A lower bound worked in full for phosphaethyne (HCP) with P–C–H at 105°, (4e, 4o)

The model geometry is linear, with these bond lengths in Å: C–P 1.54; C–H 1.08. From there the angle P–C–H is set to 105°. H is the Coulomb Hamiltonian of 4 electrons in the 4 natural orbitals of a ¹A′ CASSCF/def2-SVP solution, with 9 inner orbitals (8 a′, 1 a″) kept full.

Orbitals (Cs labels; main atomic weights):
1 (a″): π(C–P); P 3p 53%, C 2p 46%
2 (a′): in-plane π(C–P); C 2p 45%, P 3p 36%
3 (a′): in-plane π*(C–P); P 3p 58%, C 2p 32%
4 (a″): π*(C–P); C 2p 54%, P 3p 46%

With E_pq = Σ_σ a†_pσ a_qσ, and leaving out the constant energy of the nuclei and inner orbitals, H = Σ h_pq E_pq + ½ Σ (pq|rs)(E_pq E_rs − δ_qr E_ps). The integrals below, rounded to whole millihartrees (mEh), define this finite model, whose lower bounds say nothing about the continuum. Those not related to them by permutation symmetry are zero.
h₁₁ = −1505, h₂₂ = −1543, h₃₃ = −1291, h₄₄ = −1277, h₁₄ = 144, h₂₃ = −141
(11|11) = 405, (22|22) = 430, (33|33) = 414, (44|44) = 433, (11|22) = 368, (11|33) = 361, (11|44) = 404, (22|33) = 408, (22|44) = 390, (33|44) = 384
(12|12) = 20, (13|13) = 13, (14|14) = 118, (23|23) = 139, (24|24) = 28, (34|34) = 21
(11|14) = −31, (11|23) = 24, (12|13) = 2, (12|24) = −12, (12|34) = −19, (13|24) = −16, (13|34) = −2, (14|22) = −67, (14|23) = −96, (14|33) = −35, (14|44) = −57, (22|23) = 83, (23|33) = 46, (23|44) = 53, (24|34) = 11

Enclose its lowest singlet energy E by a trial state and a certificate short enough to check.

Energy bounds are rounded outwards (lower ones down, upper ones up), and floors on eigenvalues and the certificate's constant are rounded down. Gaps come from the printed energies.

The determinant Φ with occupations |2200⟩ has E₀ = 2h₁₁ + 2h₂₂ + (11|11) + (22|22) + 4(11|22) − 2(12|12) = −3829. These orthogonal functions have its spin:
E₃₂E₄₁Φ, with squared norm 4 and coupling to Φ −2(13|24) + 4(14|23) = −352
E₃₂²Φ/2, with coupling to Φ (23|23) = 139, lies −2h₂₂ + 2h₃₃ − (22|22) + (33|33) − 4(11|22) + 4(11|33) + 2(12|12) − 2(13|13) = 474 above it
E₄₁²Φ/2, with coupling to Φ (14|14) = 118
E₃₁²E₄₂²Φ/4, with coupling to Φ 0
On Φ and these, H − E₀ has the lower triangle [0; −352, 2976; 139, −346, 474; 118, −346, 0, 556; 0, −352, 118, 139, 1034]. The coefficients 1, 0.07, −0.22, −0.16, 0.07 give E ≤ −3829 − 83.1662/1.0985 ≤ −3904.70. Full CI, which is numerically exact, gives E ≤ −3910.923, so the correlation energy E₀ − E is 81.923 mEh.

On 4 electrons, H is a sum over pairs of K = (h + h′)/3 + v, where h and h′ act on the pair's two electrons and v is their repulsion. A singlet has on average 3 singlet and 3 triplet pairs. Each costs at least K's lowest eigenvalue for its spin (the D condition). The normalized pair 11 has 2×(−1505)/3 + 405 = −598.3, and 12 has (−1505 − 1543)/3 + 368 ± 20. Here are K's blocks, as rounded lower triangles, each with a floor on its eigenvalues that was proved by exact elimination.
Singlet 11, 14, 22, 23, 33, 44: [−598.3; 24.0, −405.3; 20.0, −17.0, −598.7; 2.8, −35.0, 50.9, −397.7; 13.0, −2.8, 139.0, −1.4, −446.7; 118.0, −12.7, 28.0, 15.6, 21.0, −418.3] ≥ −689.7
Singlet 12, 13, 24, 34: [−628.0; −21.0, −558.0; −31.0, −115.0, −522.0; −112.0, 11.0, 17.0, −451.0] ≥ −697.8
Triplet 12, 13, 24, 34: [−668.0; −25.0, −584.0; 7.0, 77.0, −578.0; 80.0, −15.0, −5.0, −493.0] ≥ −706.7
Triplet 14, 23: [−641.3; −3.0, −675.7] ≥ −676.0
So E ≥ −3×697.8 − 3×706.7 = −4213.5, a gap of 369% of the correlation energy.

Holes give the Q condition. The full shell has the Fock elements F₁₁ = −1505 + 405 + 2×368 − 20 + 2×361 − 13 + 2×404 − 118 = 1015, F₂₂ = −1543 + 430 + 2×368 − 20 + 2×408 − 139 + 2×390 − 28 = 1032, F₃₃ = −1291 + 414 + 2×361 − 13 + 2×408 − 139 + 2×384 − 21 = 1256, F₄₄ = −1277 + 433 + 2×404 − 118 + 2×390 − 28 + 2×384 − 21 = 1345, F₁₄ = −134 and F₂₃ = 129, and the energy tr(h + F) = −968. Its 4 holes have −F for h and the same repulsion, and form 3 singlet and 3 triplet pairs.
Singlet 11, 14, 22, 23, 33, 44: [−271.7; 19.3, −264.7; 20.0, −17.0, −258.0; 2.8, −35.0, 56.6, −215.7; 13.0, −2.8, 139.0, 4.2, −423.3; 118.0, −17.4, 28.0, 15.6, 21.0, −463.7] ≥ −524.4
Singlet 12, 13, 24, 34: [−294.3; −17.0, −383.0; −34.3, −115.0, −374.3; −112.0, 7.7, 21.0, −462.0] ≥ −518.3
Triplet 12, 13, 24, 34: [−334.3; −21.0, −409.0; 10.3, 77.0, −430.3; 80.0, −11.7, −1.0, −504.0] ≥ −536.0
Triplet 14, 23: [−500.7; −3.0, −493.7] ≥ −501.9
So E ≥ −968 − 3×524.4 − 3×536.0 = −4149.2, a gap of 291%.

Subtracting squares first does better. Let γ_pq = ⟨E_pq⟩ and Γ_pq,rs = Σ_στ ⟨a†_pσ a†_qτ a_sτ a_rσ⟩ = Γ_qp,sr = Γ_rs,pq in a real state, so that ⟨H⟩ = Σ h_pq γ_pq + ½ Σ (pr|qs) Γ_pq,rs. ‖B‖² is ⟨B†B⟩ summed over any spin components, and P†_pq = a†_p↑a†_q↓ + a†_q↑a†_p↓ (one term if p = q).
s₁ = ‖E₁₄ − 0.89E₂₃ − 0.39E₃₂ + 0.33E₄₁‖² = 0.1089γ₁₁ + 0.1521γ₂₂ + 0.7921γ₃₃ + γ₄₄ + 1.1089Γ₁₄,₄₁ + 0.9442Γ₂₃,₃₂ + 0.66Γ₁₁,₄₄ − 1.3674Γ₁₂,₄₃ − 2.0374Γ₁₃,₄₂ + 0.6942Γ₂₂,₃₃
s₂ = ‖P†₂₂ + 0.78P†₂₃ + 0.21P†₃₃ − 0.16P†₁₄‖² = 2.3121 − 0.0256γ₁₁ − 1.6084γ₂₂ − 0.6525γ₃₃ − 0.0256γ₄₄ − 1.8876γ₂₃ + 0.0256Γ₁₄,₁₄ + 0.0256Γ₁₄,₄₁ + 0.5Γ₂₂,₂₂ + 0.6084Γ₂₃,₂₃ + 0.6084Γ₂₃,₃₂ + 0.02205Γ₃₃,₃₃ − 0.32Γ₁₄,₂₂ − 0.2496Γ₁₄,₂₃ − 0.2496Γ₁₄,₃₂ − 0.0672Γ₁₄,₃₃ + 1.56Γ₂₂,₂₃ + 0.21Γ₂₂,₃₃ + 0.3276Γ₂₃,₃₃
s₃ = ‖P†₁₂ − 0.33P†₂₄ − 0.23P†₃₄ + 0.18P†₁₃‖² = 2.3884 − 1.0324γ₁₁ − 1.1089γ₂₂ − 0.0853γ₃₃ − 0.1618γ₄₄ + 0.7428γ₁₄ − 0.5118γ₂₃ + Γ₁₂,₁₂ + Γ₁₂,₂₁ + 0.0324Γ₁₃,₁₃ + 0.0324Γ₁₃,₃₁ + 0.1089Γ₂₄,₂₄ + 0.1089Γ₂₄,₄₂ + 0.0529Γ₃₄,₃₄ + 0.0529Γ₃₄,₄₃ + 0.36Γ₁₂,₁₃ − 0.66Γ₁₂,₂₄ + 0.36Γ₁₂,₃₁ − 0.46Γ₁₂,₃₄ − 0.66Γ₁₂,₄₂ − 0.46Γ₁₂,₄₃ − 0.1188Γ₁₃,₂₄ − 0.0828Γ₁₃,₃₄ − 0.1188Γ₁₃,₄₂ − 0.0828Γ₁₃,₄₃ + 0.1518Γ₂₄,₃₄ + 0.1518Γ₂₄,₄₃
s₄ = ‖P†₁₁ + 0.65P†₁₄ + 0.18P†₄₄‖² = 1.8774 − 1.4225γ₁₁ − 0.4549γ₄₄ − 1.534γ₁₄ + 0.5Γ₁₁,₁₁ + 0.4225Γ₁₄,₁₄ + 0.4225Γ₁₄,₄₁ + 0.0162Γ₄₄,₄₄ + 1.3Γ₁₁,₁₄ + 0.18Γ₁₁,₄₄ + 0.234Γ₁₄,₄₄
s₅ = ‖P†₁₁ + 0.87P†₂₂ + 0.25P†₄₄ + 0.23P†₃₃‖² = 1.8723 − γ₁₁ − 0.7569γ₂₂ − 0.0529γ₃₃ − 0.0625γ₄₄ + 0.5Γ₁₁,₁₁ + 0.37845Γ₂₂,₂₂ + 0.02645Γ₃₃,₃₃ + 0.03125Γ₄₄,₄₄ + 0.87Γ₁₁,₂₂ + 0.23Γ₁₁,₃₃ + 0.25Γ₁₁,₄₄ + 0.2001Γ₂₂,₃₃ + 0.2175Γ₂₂,₄₄ + 0.0575Γ₃₃,₄₄
s₆ = ‖E₁₃ − 0.8E₂₄ − 0.11E₄₂‖² = 0.0121γ₂₂ + γ₃₃ + 0.64γ₄₄ + Γ₁₃,₃₁ + 0.6521Γ₂₄,₄₂ − 0.22Γ₁₂,₃₄ − 1.6Γ₁₄,₃₂ + 0.176Γ₂₂,₄₄
s₇ = ‖E₃₄ + 0.77E₁₂ − 0.76E₄₃ − 0.68E₂₁‖² = 0.4624γ₁₁ + 0.5929γ₂₂ + 0.5776γ₃₃ + γ₄₄ + 1.0553Γ₁₂,₂₁ + 1.5776Γ₃₄,₄₃ − 1.0472Γ₁₁,₂₂ − 2.5304Γ₁₃,₂₄ + 2.5736Γ₁₄,₂₃ − 1.52Γ₃₃,₄₄
s₈ = ‖E₂₃ + 0.92E₁₄ + 0.12E₃₂ + 0.05E₄₁‖² = 0.0025γ₁₁ + 0.0144γ₂₂ + γ₃₃ + 0.8464γ₄₄ + 0.8489Γ₁₄,₄₁ + 1.0144Γ₂₃,₃₂ + 0.092Γ₁₁,₄₄ + 0.3208Γ₁₂,₄₃ + 1.852Γ₁₃,₄₂ + 0.24Γ₂₂,₃₃
s₉ = ‖E₂₄ + 0.79E₁₃ − 0.02E₄₂‖² = 0.0004γ₂₂ + 0.6241γ₃₃ + γ₄₄ + 0.6241Γ₁₃,₃₁ + 1.0004Γ₂₄,₄₂ − 0.0316Γ₁₂,₃₄ + 1.58Γ₁₄,₃₂ − 0.04Γ₂₂,₄₄

In ⟨H⟩ − 125s₁ − 73s₂ − 24s₃ − 39.5s₄ − 32s₅ − 36.9s₆ − 10s₇ − 10s₈ − 3.5s₉, these coefficients change:
constant: −2.3121×73 − 2.3884×24 − 1.8774×39.5 − 1.8723×32 ≥ −360.18
γ₁₁: −1505 − 0.1089×125 + 0.0256×73 + 1.0324×24 + 1.4225×39.5 + 32 − 0.4624×10 − 0.0025×10 ≈ −1408.43
γ₂₂: −1543 − 0.1521×125 + 1.6084×73 + 1.1089×24 + 0.7569×32 − 0.0121×36.9 − 0.5929×10 − 0.0144×10 − 0.0004×3.5 ≈ −1400.29
γ₃₃: −1291 − 0.7921×125 + 0.6525×73 + 0.0853×24 + 0.0529×32 − 36.9 − 0.5776×10 − 10 − 0.6241×3.5 ≈ −1393.5
γ₄₄: −1277 − 125 + 0.0256×73 + 0.1618×24 + 0.4549×39.5 + 0.0625×32 − 0.64×36.9 − 10 − 0.8464×10 − 3.5 ≈ −1421.86
γ₁₄: 288 − 0.7428×24 + 1.534×39.5 ≈ 330.77
γ₂₃: −282 + 1.8876×73 + 0.5118×24 ≈ −131.92
Γ₁₁,₁₁: 202.5 − 0.5×39.5 − 0.5×32 = 166.75
Γ₁₂,₁₂: 368 − 24 = 344
Γ₁₂,₂₁: 20 − 24 − 1.0553×10 ≈ −14.55
Γ₁₃,₁₃: 361 − 0.0324×24 ≈ 360.22
Γ₁₃,₃₁: 13 − 0.0324×24 − 36.9 − 0.6241×3.5 ≈ −26.86
Γ₁₄,₁₄: 404 − 0.0256×73 − 0.4225×39.5 ≈ 385.44
Γ₁₄,₄₁: 118 − 1.1089×125 − 0.0256×73 − 0.4225×39.5 − 0.8489×10 ≈ −47.66
Γ₂₂,₂₂: 215 − 0.5×73 − 0.37845×32 ≈ 166.39
Γ₂₃,₂₃: 408 − 0.6084×73 ≈ 363.59
Γ₂₃,₃₂: 139 − 0.9442×125 − 0.6084×73 − 1.0144×10 ≈ −33.58
Γ₂₄,₂₄: 390 − 0.1089×24 ≈ 387.39
Γ₂₄,₄₂: 28 − 0.1089×24 − 0.6521×36.9 − 1.0004×3.5 ≈ −2.18
Γ₃₃,₃₃: 207 − 0.02205×73 − 0.02645×32 ≈ 204.54
Γ₃₄,₃₄: 384 − 0.0529×24 ≈ 382.73
Γ₃₄,₄₃: 21 − 0.0529×24 − 1.5776×10 ≈ 3.95
Γ₄₄,₄₄: 216.5 − 0.0162×39.5 − 0.03125×32 ≈ 214.86
Γ₁₁,₁₄: −62 − 1.3×39.5 = −113.35
Γ₁₁,₂₂: 20 − 0.87×32 + 1.0472×10 ≈ 2.63
Γ₁₁,₃₃: 13 − 0.23×32 = 5.64
Γ₁₁,₄₄: 118 − 0.66×125 − 0.18×39.5 − 0.25×32 − 0.092×10 = 19.47
Γ₁₂,₁₃: 48 − 0.36×24 = 39.36
Γ₁₂,₂₄: −24 + 0.66×24 = −8.16
Γ₁₂,₃₁: 4 − 0.36×24 = −4.64
Γ₁₂,₃₄: −32 + 0.46×24 + 0.22×36.9 + 0.0316×3.5 ≈ −12.73
Γ₁₂,₄₂: −134 + 0.66×24 = −118.16
Γ₁₂,₄₃: −192 + 1.3674×125 + 0.46×24 − 0.3208×10 ≈ −13.24
Γ₁₃,₂₄: −38 + 0.1188×24 + 2.5304×10 ≈ −9.84
Γ₁₃,₃₄: −4 + 0.0828×24 ≈ −2.01
Γ₁₃,₄₂: −192 + 2.0374×125 + 0.1188×24 − 1.852×10 ≈ 47.01
Γ₁₃,₄₃: −70 + 0.0828×24 ≈ −68.01
Γ₁₄,₂₂: −24 + 0.32×73 = −0.64
Γ₁₄,₂₃: −38 + 0.2496×73 − 2.5736×10 ≈ −45.52
Γ₁₄,₃₂: −32 + 0.2496×73 + 1.6×36.9 − 1.58×3.5 ≈ 39.73
Γ₁₄,₃₃: −4 + 0.0672×73 ≈ 0.91
Γ₁₄,₄₄: −114 − 0.234×39.5 ≈ −123.24
Γ₂₂,₂₃: 166 − 1.56×73 = 52.12
Γ₂₂,₃₃: 139 − 0.6942×125 − 0.21×73 − 0.2001×32 − 0.24×10 ≈ 28.09
Γ₂₂,₄₄: 28 − 0.2175×32 − 0.176×36.9 + 0.04×3.5 ≈ 14.69
Γ₂₃,₃₃: 92 − 0.3276×73 ≈ 68.09
Γ₂₄,₃₄: 106 − 0.1518×24 ≈ 102.36
Γ₂₄,₄₃: 22 − 0.1518×24 ≈ 18.36
Γ₃₃,₄₄: 21 − 0.0575×32 + 1.52×10 = 34.36
Sharing each, unrounded, among its equal moments gives new integrals, and a new K.
Singlet 11, 14, 22, 23, 33, 44: [−605.45; −2.19, −605.65; 2.63, −0.45, −600.74; 2.83, −2.89, 5.76, −601.26; 5.64, 0.64, 28.09, 17.05, −519.91; 19.47, −9.18, 14.69, 15.56, 34.36, −518.19] ≥ −609.76
Singlet 12, 13, 24, 34: [−606.79; −4.63, −600.62; −8.03, 18.58, −555.51; −12.99, 20.11, 38.37, −551.77] ≥ −609.76
Triplet 12, 13, 24, 34: [−577.68; 0.01, −546.89; −0.13, −28.43, −551.15; 0.26, −22.13, 20.01, −559.68] ≥ −577.74
Triplet 14, 23: [−510.33; −42.62, −534.09] ≥ −566.46
So E ≥ −360.18 − 3×609.76 − 3×577.74 = −3922.68, a gap of 14%, and with the short trial state −3922.68 ≤ E ≤ −3904.70.

What each square buys, with the weights optimized afresh each time:
square | E ≥ with those up to it | E ≥ with all but it
s₁ | −4042.4 | −4123
s₂ | −3991.6 | −4028.0
s₃ | −3971.2 | −3966.7
s₄ | −3951.4 | −3957.0
s₅ | −3935.5 | −3949.5
s₆ | −3929.7 | −3929.8
s₇ | −3926.1 | −3928.2
s₈ | −3922.7 | −3924.1
s₉ | −3922.3 | −3922.7

A semidefinite program over all squares of aa, a†a† and a†a (DQG) certifies −3915.21 (a gap of 5.2%, in 0.04 s). Adding T1 and T2′, the sums of two squares of cubic operators whose three-electron terms cancel, gives −3911.605 (a gap of 0.83%, in 0.09 s).